A donor with 49 nuclei, in a field

An electron spin 1/2 has H = 400 Sᶻ + Σ A S·I (model values, MHz) with 1 × ²⁰⁹Bi (I = 9/2, A = 60), 24 × ²⁹Si (I = 1/2, A = 8) and 24 × ²⁹Si (I = 1/2, A = 6). Bound the lowest energy E at M = Sᶻ + Σ Iᶻ = −12, 0 and 9.

Bounds are rounded outwards (lower ones down, upper ones up), and the pieces' minima and the coefficients in Hψ/ψ are rounded down. Gains and percentages come from the printed bounds.

A star of bonds has no sign problem, so by Perron–Frobenius each group's total spin K is maximal in the lowest state, K = (9/2, 12, 12). Give each a piece A S·K + βSᶻ − μm, with m = Sᶻ + Kᶻ. These sum to H − μM if Σβ = 400 + 2μ, and then E ≥ μM + the sum of their minima. Their lower Breit–Rabi levels are −A/4 − μm − ½√(A²(K+½)² + 2Aβm + β²), or AK/2 ± β/2 − μm in the stretched states m = ±(K+½). With μ = 0, β = (340, 34, 26) gives E ≥ −318.645 − 67.978 − 51.222 = −437.845 at every M.

Barta's bound is E ≥ min Hψ/ψ for any ψ > 0, with the off-diagonal elements made negative. View a group as 2K qubits with n up, and take ψ = Π zⁿ. To the diagonal energy, flip-flops add −Σ|A|z(2K − n)/2 with the electron up, and −Σ|A|n/(2z) with it down.

M = −12. The basis state Sᶻ = −1/2, Kᶻ = (9/2, −4, −12) gives E ≤ −(400 + 60×9/2 − 8×4 − 6×12)/2 = −283. With μ = −4.7 the minima are:
  A = 60, β = 63, at m = 4: −15 + 18.8 − ½√(300² + 30240 + 63²) ≥ −172.417
  A = 8, β = 196, at m = −13/2: −2 − 30.55 − ½√(100² − 20384 + 196²) ≥ −116.264
  A = 6, β = 131.6, at m = −21/2: −1.5 − 49.35 − ½√(75² − 16581.6 + 131.6²) ≥ −90.731
So E ≥ −172.417 − 116.264 − 90.731 + 56.4 = −323.012. With z = (1.6, 0.86, 0.53), Hψ/ψ is at least:
  electron up, Σn = 16: −571.72 + 78n₁ + 7.44n₂ + 4.59n₃, least at (0, 0, 16): −498.28
  electron down, Σn = 17: 19 − 48.75n₁ − 8.652n₂ − 8.661n₃, least at (9, 0, 8): −489.038
So E ≥ −498.28 by Barta. Diagonalizing 260 states certifies [−310.43, −310.42], with ⟨Kᶻ⟩ ≈ (3.83, −5.65, −9.75).

M = 0. The basis state Sᶻ = −1/2, Kᶻ = (9/2, 8, −12) gives E ≤ −(400 + 60×9/2 + 8×8 − 6×12)/2 = −331. With μ = −3.3 the minima are:
  A = 60, β = 78, at m = 4: −15 + 13.2 − ½√(300² + 37440 + 78²) ≥ −184.505
  A = 8, β = 164, at m = 3/2: −2 + 4.95 − ½√(100² + 3936 + 164²) ≥ −98.085
  A = 6, β = 151.4, at m = −11/2: −1.5 − 18.15 − ½√(75² − 9992.4 + 151.4²) ≥ −87.758
So E ≥ −184.505 − 98.085 − 87.758 = −370.348. With z = (1.7, 1.7, 1), Hψ/ψ is at least:
  electron up, Σn = 28: −713.2 + 81n₁ + 10.8n₂ + 6n₃, least at (0, 4, 24): −526
  electron down, Σn = 29: 19 − 47.648n₁ − 6.353n₂ − 6n₃, least at (9, 20, 0): −536.892
So E ≥ −536.892 by Barta. Diagonalizing 450 states certifies [−354.81, −354.80], with ⟨Kᶻ⟩ ≈ (3.99, 2.05, −5.60).

M = 9. The basis state Sᶻ = −1/2, Kᶻ = (9/2, 12, −7) gives E ≤ −(400 + 60×9/2 + 8×12 − 6×7)/2 = −362. With μ = −2.8 the minima are:
  A = 60, β = 103, at m = 4: −15 + 11.2 − ½√(300² + 49440 + 103²) ≥ −197.481
  A = 8, β = 140.4, at m = 9/2: −2 + 12.6 − ½√(100² + 10108.8 + 140.4²) ≥ −89.176
  A = 6, β = 151, at m = −3/2: −1.5 − 4.2 − ½√(75² − 2718 + 151²) ≥ −85.869
So E ≥ −197.481 − 89.176 − 85.869 − 25.2 = −397.726. With z = (1.9, 3, 4.3), Hψ/ψ is at least:
  electron up, Σn = 37: −1129.6 + 87n₁ + 16n₂ + 15.9n₃, least at (0, 13, 24): −540
  electron down, Σn = 38: 19 − 45.79n₁ − 5.334n₂ − 3.698n₃, least at (9, 24, 5): −539.616
So E ≥ −540 by Barta. Diagonalizing 320 states certifies [−381.94, −381.93], with ⟨Kᶻ⟩ ≈ (4.15, 6.39, −1.09).

Each bound's distance from the upper end of E's enclosure, relative to that end's gain below the basis state. The last two bounds optimize a log ψ that is quadratic in the n's:
M | gain | pieces | Barta | quadratic, lower | quadratic, upper
−12 | 27.42 | 46% | 685% | −323.63 (48%) | −309.94 (1.8%)
0 | 23.8 | 65% | 765% | −367.30 (53%) | −354.47 (1.4%)
9 | 19.93 | 79% | 793% | −393.24 (57%) | −381.68 (1.3%)